Weighted clusters for the SU(3) Heisenberg model on the square-kagome lattice, J = (0.2, 1)

SU(3) spins, each with three colours, sit on the infinite square-kagome lattice (corner-sharing triangles around squares and octagons). Its 2D cell has six sites (A1, A2, B1 to B4), and B2(0,1) is B2 shifted by (0,1) cells. Each cell's twelve bonds form two symmetry classes:
class 1, J₁ = 0.2: A1–B1, A1–B2(0,1), A1–B3, A1–B4(0,1), A2–B1(−1,0), A2–B2(−1,0), A2–B3, A2–B4 (making a connected net)
class 2, J₂ = 1: B1–B2, B1–B3, B2–B4, B3–B4 (making squares)
H = Σ J Pᵢⱼ counts each bond once. Pᵢⱼ swaps two sites' colours. Bound the ground-state energy per site, e.

Bounds are rounded outwards (lower ones down, upper ones up). Gaps and percentages come from the printed numbers.

Let p₁, p₂ be the means of ⟨P⟩ over each class. Then e = (4/15)p₁ + (2/3)p₂. The contents of Young diagrams with at most three rows show 4p₁ ≥ −2 on a four-arm star (A1, B1, B3, B2(0,1), B4(0,1)) and 4p₂ ≥ −2 on a square (B1, B4, B2, B3). Multiplying by 1/15 and 1/6 and summing gives e ≥ −0.4667.

Any state bounds e from above. These repeat a unit along the given cell vectors, perhaps with commuting or disjoint gates on top, so that interval arithmetic can evaluate them on the infinite lattice.
optimized unit | repeated by | e ≤
six unentangled spins | (1,0) (0,1) | 10⁻⁶
two 6-site clusters | (1,1) (1,−1) | −0.4113
two 6-site clusters joined by four 3-site gates | (1,1) (1,−1) | −0.4113

For Anderson's cluster bound, spread one cell's total couplings, 1.6 for p₁ and 4 for p₂, over the matching terms in a cluster, to make an operator W. Averaged over its symmetry copies, ⟨W⟩ = 6e in the ground state, so e ≥ λ/6 for its lowest eigenvalue λ. The weights can be tuned, and other terms added with weights that cancel over equivalent places, since neither changes that average. These are five of 38 clusters tried with tuned weights, each the best trade-off of bound and simplicity in its size range, except IV, picked as a weaker contrast:
I, a triangle with two of its six neighbours: A1, B1, B3, B2, B4
II, a triangle with four of its six neighbours: A1, B1, B3, B2, B4, A2, A2(1,0)
III, a class-2 square with its four neighbours: B1, B2, B4, B3, A1, A2, A1(0,−1), A2(1,0)
IV, A1 with its four neighbours and four further sites: A1, B1, B3, B2(0,1), B4(0,1), B2, B4, B1(0,1), B3(0,1)
V, a class-1 bond with its five neighbours and four further sites: A1, B1, B3, B2, A2(1,0), B2(0,1), B4(0,1), B4, A2, A1(0,−1), B3(1,0)

The table has certified lower bounds on e, with the number of free weights in brackets. The gap is from a row's best bound to the best trial state's energy, relative to 0.7224, that state's depth below the infinite-temperature energy 14/45.
cluster | sites | bonds by class | equal weights | tuned weights | added pair terms | added three-site terms | gap | seconds
I | 5 | 2+4 | −0.5801 | −0.5624 (2) | none free | −0.5624 (3) | 21% | 0.2
II | 7 | 6+4 | −0.4894 | −0.4586 (4) | −0.4529 (6) | −0.4518 (15) | 5.6% | 0.7
III | 8 | 8+4 | −0.4514 | none free | none free | none free | 5.6% | 0.1
IV | 9 | 4+8 | −0.4574 | −0.4548 (2) | none free | −0.4548 (3) | 6.0% | 0.4
V | 11 | 11+5 | −0.5331 | −0.4479 (14) | −0.4467 (40) | not run | 4.9% | 21
On V, tuned weights close 70% of the gap from −0.5331 and added pair terms 0.99%. The 8 sites of III beat the 9 of IV by 0.0034.

Number the sites of III from 1 to 8. Equal weights put 0.2 for p₁ on 1–5, 1–8, 2–7, 2–8, 3–6, 3–7, 4–5, 4–6; 1 for p₂ on 1–2, 1–4, 2–3, 3–4. For the Young diagrams [4,2,2], [3,3,2], [4,3,1], [5,2,1], [4,4], W's lowest levels are −2.7079, −2.5839, −1.9948, −1.9933, −1.2439, and no other sector goes below the least of them. Interval Cholesky factorization proves W ≥ −2.7079, so e ≥ −0.4514.

The best lower bound is the table's entry for V with added pair terms, whose certificate isn't printed. So −0.4467 ≤ e ≤ −0.4113, which is 0.4113 to 0.4467 below the unentangled state's 0.
uncertified mean | optimum of cluster V | best trial state | difference × coefficient in e
p₁ | −0.4334 | −0.2961 | 0.0366
p₂ | −0.4966 | −0.4986 | −0.0013
The last column adds up to 0.0353, which differs from cluster V's gap of 0.0354 owing to rounding.

Reusing cluster III, without added terms, at other values of J₁ gives these bounds, beside its uncertified means:
J₁ | e ≥ | p₁ | p₂
−0.4 | −0.6249 | 0.59 | −0.47
−0.2 | −0.4733 | 0.55 | −0.49
0 | −0.3334 | 0.33 | −0.50
0.4 | −0.5752 | −0.47 | −0.48
0.6 | −0.7036 | −0.49 | −0.47
1 | −0.9715 | −0.51 | −0.43
Used as a trial state at another J₁, the original ground state has energy e + ((4/3)p₁)(J₁ − 0.2), which can't be below that row's bound. Since e ≤ −0.4113, J₁ = 1 gives p₁ ≥ (−0.9715 + 0.4113)/(16/15) ≥ −0.526 and J₁ = 0 gives p₁ ≤ (−0.3334 + 0.4113)/(−4/15) ≤ −0.292.